Bounds on ground-state correlations in the spinless t–V model on the Cairo pentagonal lattice at n = 3/4

Spinless fermions move on an infinite two-dimensional lattice with sites A, B, C, D, E and F in each cell. Each cell's bonds, with the far end's cell offset in brackets, are of two types:
  α: A–C, A–E, B–D, B–E, B–F(1,0), D–A(1,0), B–C(0,1), F–A(0,1)
  β: C–D, E–F
Coordination numbers are 4 for A and B, and 3 for C, D, E and F.

  H = Σ_bonds [−t T_ij + V n_i n_j],

with T_ij = c†_i c_j + h.c. and n_i = c†_i c_i. Here t = 1 and V = 6. There are n = 3/4 fermions per site, or 9/2 per cell, and e is the ground-state energy per site. What can be proved about ⟨n(A00) n(C00)⟩ and ⟨n(C00)⟩ and about other local means, in any ground state averaged over the translations and point symmetries of H? Sites are named by position, so B10 is site B of cell (1,0).

Bounds and proved ranges are rounded outwards (lower ends down, upper ends up), and a tiny safety margin can shift even round values. Percentages and ratios come from the printed numbers.

The state's expectation values (moments) have the given density, and obey four more kinds of constraint. Minimizing and maximizing a mean over all symmetric moments that do so is a semidefinite program, whose dual certifies the range.

Positivity: ⟨O†O⟩ ≥ 0 for every O on one bond, and for all linear combinations of the following. Operators are taken from windows: those of radius 0 to 4, counted in bonds, around the site C00 hold 1, 4, 12, 24 and 39 sites. The largest supplies c_i. That of radius 2 supplies n_i; c†_i c_j; c_i c_j; ñ_i c_j. Here a pair i, j is a bond; ñ_i = n_i − ½. Adjoints are included. Positivity is also imposed for all O on the sites A00 B00 C00 D00 E00 F00. These involve 603 moments and give e ≥ 3.8537.

Energy: a ground state lies below every trial state. Uncorrelated sites, filled at random, have energy 5.625. A Hartree–Fock state with about equal densities on equivalent sites gives e ≤ 3.8774. Separate strips holding 9/10 of the bonds, in matrix-product states of bond dimension 50, give e ≤ 3.9026. So the moments' energy is held below 3.8774.

Stationarity: ⟨[H, O]⟩ = 0 for every number-conserving O. A search among O of low degree gave 17 independent equations with no new moments, raising the bound to 3.8538. An example follows.
O = c†_i c_j − h.c., with i = C11, j = A11, gives after merging equivalent terms
  −2⟨n(A11)⟩ + 2⟨n(C11)⟩ − ⟨T(A11,D11)⟩ + 2⟨T(C11,E11)⟩ + ⟨T(D01,C11)⟩ − ⟨T(B10,A11)⟩ + 6⟨n(D11) T(A11,C11)⟩ − 6⟨n(C11) T(A11,E11)⟩ − 6⟨n(E11) T(A11,C11)⟩ − 6⟨n(D01) T(A11,C11)⟩ + 6⟨n(B10) T(A11,C11)⟩ = 0.
Without stationarity, the moments found at the lowest and highest ⟨n(A00) n(C00)⟩ make it 0.72 and −0.69.

Stability: the state is a ground state of H − μN for some chemical potential μ, so ⟨O†[H − μN, O]⟩ ≥ 0. This is imposed for linear combinations of one-site operators from the window of radius 2. Since μ is unknown, they have to conserve N. For Hermitian O it is the sum rule ⟨[O, [H, O]]⟩ ≥ 0:
  O = n(A00) gives 4⟨T(A00,C00)⟩ ≥ 0.

The table has the proved ranges as constraints are added, and then as some are weakened again.
constraints | ⟨n(A00) n(C00)⟩ | ⟨n(C00)⟩ | seconds
single bonds and energy | 0.2533 to 0.4249 | 0.8251 to 0.9967 | <0.1
positivity and energy | 0.2610 to 0.3104 | 0.9433 to 0.9903 | 2
+ stationarity | 0.2714 to 0.2918 | 0.9602 to 0.9822 | 2
+ stability | 0.2714 to 0.2918 | 0.9602 to 0.9822 | 2
no energy ceiling | 0.2621 to 0.7501 | 0.6249 to 0.9919 | 2
no energy ceiling and no stability | 0.2621 to 0.7501 | 0.6249 to 0.9919 | 2
For ⟨n(A00) n(C00)⟩, stationarity narrows the range by 59%. With no ceiling it is 24 times as wide. For ⟨n(C00)⟩, stationarity narrows the range by 53%. With no ceiling it is 17 times as wide.

With all constraints, the proved ranges are these, beside uncertified values.
mean | bonds apart | proved range | best trial state
⟨n(C00)⟩ | 0 | 0.9602 to 0.9822 | 0.9819
⟨n(A00)⟩ | 0 | 0.285 to 0.330 | 0.286
⟨T(C00,D00)⟩ | 1 | −0.020 to 0.049 | 0.003
⟨T(A00,C00)⟩ | 1 | 0.165 to 0.218 | 0.177
⟨T(D00,C10)⟩ | 2 | −0.058 to 0.001 | −0.021
⟨T(A00,D00)⟩ | 2 | −0.087 to 0.044 | −0.001
⟨T(A00,B00)⟩ | 2 | −0.344 to −0.072 | −0.307
⟨T(C00,E00)⟩ | 2 | −0.036 to −0.003 | −0.018
⟨n(A00) n(C00)⟩ | 1 | 0.2714 to 0.2918 | 0.2732
⟨n(C00) n(D00)⟩ | 1 | 0.920 to 0.965 | 0.964
⟨n(A00) n(D00)⟩ | 2 | 0.271 to 0.322 | 0.281
⟨n(A00) n(B00)⟩ | 2 | 0.013 to 0.161 | 0.058
⟨n(D00) n(C10)⟩ | 2 | 0.916 to 0.967 | 0.964
⟨n(C00) n(E00)⟩ | 2 | 0.922 to 0.965 | 0.964

The ranges prove, for instance, ⟨n(C00)⟩ > ⟨n(A00)⟩, ⟨n(C00) n(D00)⟩ > ⟨n(A00) n(C00)⟩, ⟨n(A00) n(D00)⟩ > ⟨n(A00) n(B00)⟩ and ⟨n(D00) n(C10)⟩ > ⟨n(A00) n(D00)⟩. The energy itself is known to 1.4% of the 1.7476 gained over the uncorrelated sites: 3.8538 ≤ e ≤ 3.8774.